The spin of six strongly repelling electrons on a seven-site cluster with 15 bonds

The seven sites have one orbital each, and the 15 bonds are 1–2–…–7, 1–3, 1–5, 1–7, 2–5, 2–7, 3–5, 3–6, 4–6 and 4–7. The Hamiltonian is H = −t Σ hᵢⱼ + U Σ nᵢ↑nᵢ↓, where hᵢⱼ = Σσ (c†ᵢσ cⱼσ + h.c.) hops along a bond. Here t = 1, so energies are in units of t.

This finite Hubbard model holds six electrons, and E(S) is its lowest energy with total spin S. Which spin does the ground state have at large U, and from which U on can that be proved?

Each U that suffices for the proof is rounded up, as are bounds marked ≤. Ratios come from the printed numbers.

The one-electron levels are −4.3280, −1, −0.3457, 1 (three times) and 2.6737. The fully polarized state fills the lowest six, for an energy of −2.6737 at any U. There is one hole, and the product of the matrix elements −t is negative around the loop through sites 1, 2 and 3, so Nagaoka's sign condition fails. Let T be the hopping, P project on states with no doubly occupied site, and Q = 1 − P. At U = ∞ only PTP is left.

S | multiplets in P | in Q | lowest of T | lowest of PTP
0 | 35 | 455 | −11.3474 | −3.17741
1 | 63 | 525 | −10.0017 | −3.14687
2 | 35 | 105 | −8.0017 | −2.96372
3 | 7 | 0 | −2.6737 | −2.67370

The singlet wins at U = ∞, and since that state feels no repulsion, its energy E* ≈ −3.17741 is an upper bound at every U. For another spin, let γ be the height of PTP above E*, and κ the depth of T below E*, so that Q(H − E*)Q ≥ U − κ. With B = QTP, the Schur complement shows that this spin lies above E* once U > κ + ‖B(PTP − E*)⁻¹B†‖, and more crudely once U > κ + ‖B‖²/γ. For S = 1 the crude value is about 6.8243 + 26.31/0.03054. Keeping all of QHQ gives the exact U at which the spin passes E*. Each value is rounded up and verified (0.3 s in all), and covers every larger U. S = 3 has no states in Q, and stays above E*.

S | κ | γ | ‖B‖² | U that suffices: crude | with the resolvent | with all of QHQ
1 | 6.8243 | 0.03054 | 26.31 | 869 | 804 | 796
2 | 4.8243 | 0.21369 | 18.41 | 91.0 | 72.7 | 67.1

So the ground state is a singlet for every U ≥ 796. The crude test asks for 1.09 times that, and the resolvent for 1.01 times. The singlet's own energy is lower at finite U, and an upper bound found at one U holds for all smaller U. Using it in place of E* extends the proof a step at a time.

from U | E(0) ≤ | first other spin to reach it | proved down to U
796 | −3.2109 | 1 | 380
380 | −3.2475 | 1 | 242
242 | −3.2873 | 1 | 173
173 | −3.3309 | 1 | 132
132 | −3.3782 | 1 | 105
105 | −3.4293 | 1 | 85.4
85.4 | −3.4864 | 1 | 70.9
70.9 | −3.5485 | 1 | 59.8

Together these prove S = 0 for all U ≥ 59.8, where we stop. Uncertified values of E(S) − E*, for the spins that depend on U, are:

U | S = 0 | S = 1 | S = 2
10 | −2.271 | −2.117 | −1.269
20 | −1.247 | −1.128 | −0.549
50 | −0.522 | −0.448 | −0.081
100 | −0.264 | −0.211 | 0.078
200 | −0.133 | −0.091 | 0.146
500 | −0.053 | −0.018 | 0.187
1000 | −0.027 | 0.006 | 0.200

Other electron numbers N < 7 go the same way.

N | E* | other S | κ | γ | ‖B‖² | U with the resolvent | with all of QHQ
2 | −7.2503 (S = 0) | 1 | −1.9223 | 1.9223 | 0.00 | 0 | 0
3 | −7.1853 (S = 1/2) | 3/2 | −1.5116 | 1.5116 | 0.00 | 0 | 0
4 | −6.5233 (S = 1) | 0 | 4.1327 | 0.1102 | 24.96 | 218 | 209
4 | the same | 2 | −1.8496 | 1.8496 | 0.00 | 0 | 0
5 | −5.5211 (S = 1/2) | 3/2 | 3.4806 | 0.4953 | 21.04 | 38.6 | 32.4
5 | the same | 5/2 | −1.8474 | 1.8474 | 0.00 | 0 | 0